Lowest level of a quantum-well structure with 350 meV barriers

In this cross-section the outer rectangles reach to infinity. The inner columns are 4, 5 and 8 nm wide, and the inner rows, from the top, 8 and 4 nm high.

  1   [2]   3   [4]   5
  6   [7]  [8]  [9]  10
 11  [12]  13  [14]  15
 16  [17]  18   19   20

Brackets mark the well material, with V = 0 and effective mass m = 0.067. Elsewhere V = 350 meV and m = 0.1. Bound the lowest level E of −∇·c∇ + V in the plane, where c = (38.1/m) meV·nm², and its binding energy below the continuum of the quantum wells. Then bound the probabilities of some well-occupied rectangles.

Bounds, including those on the binding energy and probabilities, are rounded outwards (lower ones down, upper ones up). Gaps, binding energies and the probabilities' ranges come from the printed bounds.

In meV and nm, c = 568.7 in the well and 381.0 outside. Motion along any one column or row costs at least that line's one-dimensional lowest level ε.

line | well widths | ε ≥
column 1, 6, 11, 16 | no well | 350
column 2, 7, 12, 17 | unbounded | 0
column 3, 8, 13, 18 | 8 nm | 45.3
column 4, 9, 14, 19 | unbounded | 0
column 5, 10, 15, 20 | no well | 350
row 1, 2, 3, 4, 5 | 4 nm and 8 nm | 45.3
row 6, 7, 8, 9, 10 | 17 nm | 13.8
row 11, 12, 13, 14, 15 | 4 nm and 8 nm | 45.3
row 16, 17, 18, 19, 20 | 4 nm | 110

The outermost lines put the continuum's edge between 45.389 and 45.390. With ε as the potential along the other axis, and the smaller c throughout, the adiabatic bound is E ≥ 24.0 by columns and 29.7 by rows. Hard walls around an 8 nm strip give E ≤ 568.7×π²/64 ≤ 87.8, too high to show binding.

Hersch's method gives each shared border its own number p, and adds p∫ψ² over that border to the energy on one side and −p∫ψ² on the other, which changes nothing in total. Each rectangle then separates into intervals with these Robin coefficients at their ends (c∂ψ/∂n + pψ = 0), and E is at least the lowest rectangle's level. The table gives each interval's two coefficients and its ground state, with rounded constants and coordinates measured within the rectangle, and adds up the exact levels, each rounded down.

rectangle | x ends: ground state | y ends: ground state | level ≥
1 | (open, −335): exp(0.879x) | (−70, open): exp(−0.184y) | 350 − 294.6 − 12.9 = 42.5
2 | (335, 205): cos(0.417x − 0.95) | (−185, open): exp(−0.325y) | 98.8 − 60.2 = 38.6
3 | (−205, −270): cosh(0.716x − 0.98) | (−210, open): exp(−0.551y) | 350 − 195.6 − 115.8 = 38.6
4 | (270, 340): sin(0.274(8−x) + 0.43) | (−50, open): exp(−0.0879y) | 42.5 − 4.4 = 38.1
5 | (−340, open): exp(−0.892x) | (−20, open): exp(−0.0525y) | 350 − 303.5 − 1.1 = 45.4
6 | (open, −350): exp(0.919x) | (60, 70): cos(0.186y − 0.70) | 350 − 321.6 + 13.1 = 41.5
7 | (350, −85): sin(0.123x + 0.20) | (165, 185): cos(0.231y − 0.90) | 8.5 + 30.4 = 38.9
8 | (85, −45): sin(0.0448x + 0.29) | (280, 210): sin(0.257y + 0.48) | 1.1 + 37.4 = 38.5
9 | (45, 345): sin(0.203(8−x) + 0.32) | (100, 50): cos(0.164y − 0.82) | 23.3 + 15.3 = 38.6
10 | (−345, open): exp(−0.906x) | (40, 20): cos(0.132y − 0.67) | 350 − 312.5 + 6.5 = 44.0
11 | (open, −340): exp(0.892x) | (135, −60): sinh(0.0723y + 0.21) | 350 − 303.5 − 2.0 = 44.5
12 | (340, 135): sin(0.387x + 0.57) | (200, −165): sinh(0.284y + 1.1) | 85.0 − 45.9 = 39.1
13 | (−135, −180): cosh(0.507x − 0.86) | (140, −280): cosh(0.736y + 0.55) | 350 − 98.0 − 206.6 = 45.4
14 | (180, 350): sin(0.258(8−x) + 0.40) | (360, −100): sin(0.0430y + 0.068) | 37.7 + 1.0 = 38.7
15 | (−350, open): exp(−0.919x) | (240, −40): sin(0.194y + 0.30) | 350 − 321.6 + 14.3 = 42.7
16 | (open, −315): exp(0.827x) | (open, −135): exp(0.354y) | 350 − 260.5 − 47.9 = 41.6
17 | (315, 305): cos(0.444x − 0.90) | (open, −200): exp(0.352y) | 111.9 − 70.4 = 41.5
18 | (−305, −300): cosh(0.821(5−x) − 1.9) | (open, −140): exp(0.367y) | 350 − 257.1 − 51.5 = 41.4
19 | (300, 245): sin(0.294x + 0.36) | (open, −360): exp(0.945y) | 350 + 33.0 − 340.2 = 42.8
20 | (−245, open): exp(−0.643x) | (open, −240): exp(0.630y) | 350 − 157.6 − 151.2 = 41.2

Hence E ≥ 38.1, set by rectangle 4. Subdividing tightens this. Each row below uses the optimal p on its grid for the lower bound, and Rayleigh–Ritz with piecewise biquadratic functions for the upper one. Those end in exponential tails.

parts per inner side | per open side | numbers p | lower | upper | gap/binding | time
1 | 1 | 31 | 38.64 | 43.00 | 85% | 10 ms
2 | 2 | 142 | 39.60 | 40.55 | 18% | 30 ms
4 | 4 | 604 | 40.03 | 40.26 | 4.5% | 80 ms
8 | 8 | 2488 | 40.176 | 40.232 | 1.1% | 0.4 s
16 | 17 | 10676 | 40.215 | 40.230 | 0.29% | 2.7 s

It binds by 5.159 to 5.175 meV (the table divides by the first), where the adiabatic bound allows 15.7 and the certificate 7.3.

Add a potential ±v where the ground state has probability P. As a trial state it gives E(±v) ≤ E ± vP, so with E ≤ 40.230, Hersch's lower bounds on E(+v) and E(−v) confine P.

place | v | E(+v) ≥ | E(−v) ≥ | proved range of P | best trial state
9 | 2 | 41.027 | 39.290 | 39.8% to 47.0% | 43.5%
4 | 2 | 40.650 | 39.627 | 21.0% to 30.2% | 25.5%
8 | 2 | 40.537 | 39.796 | 15.3% to 21.7% | 18.4%
14 | 5 | 40.420 | 39.907 | 3.8% to 6.5% | 5.1%
the barrier | 5 | 40.322 | 40.028 | 1.8% to 4.1% | 3.0%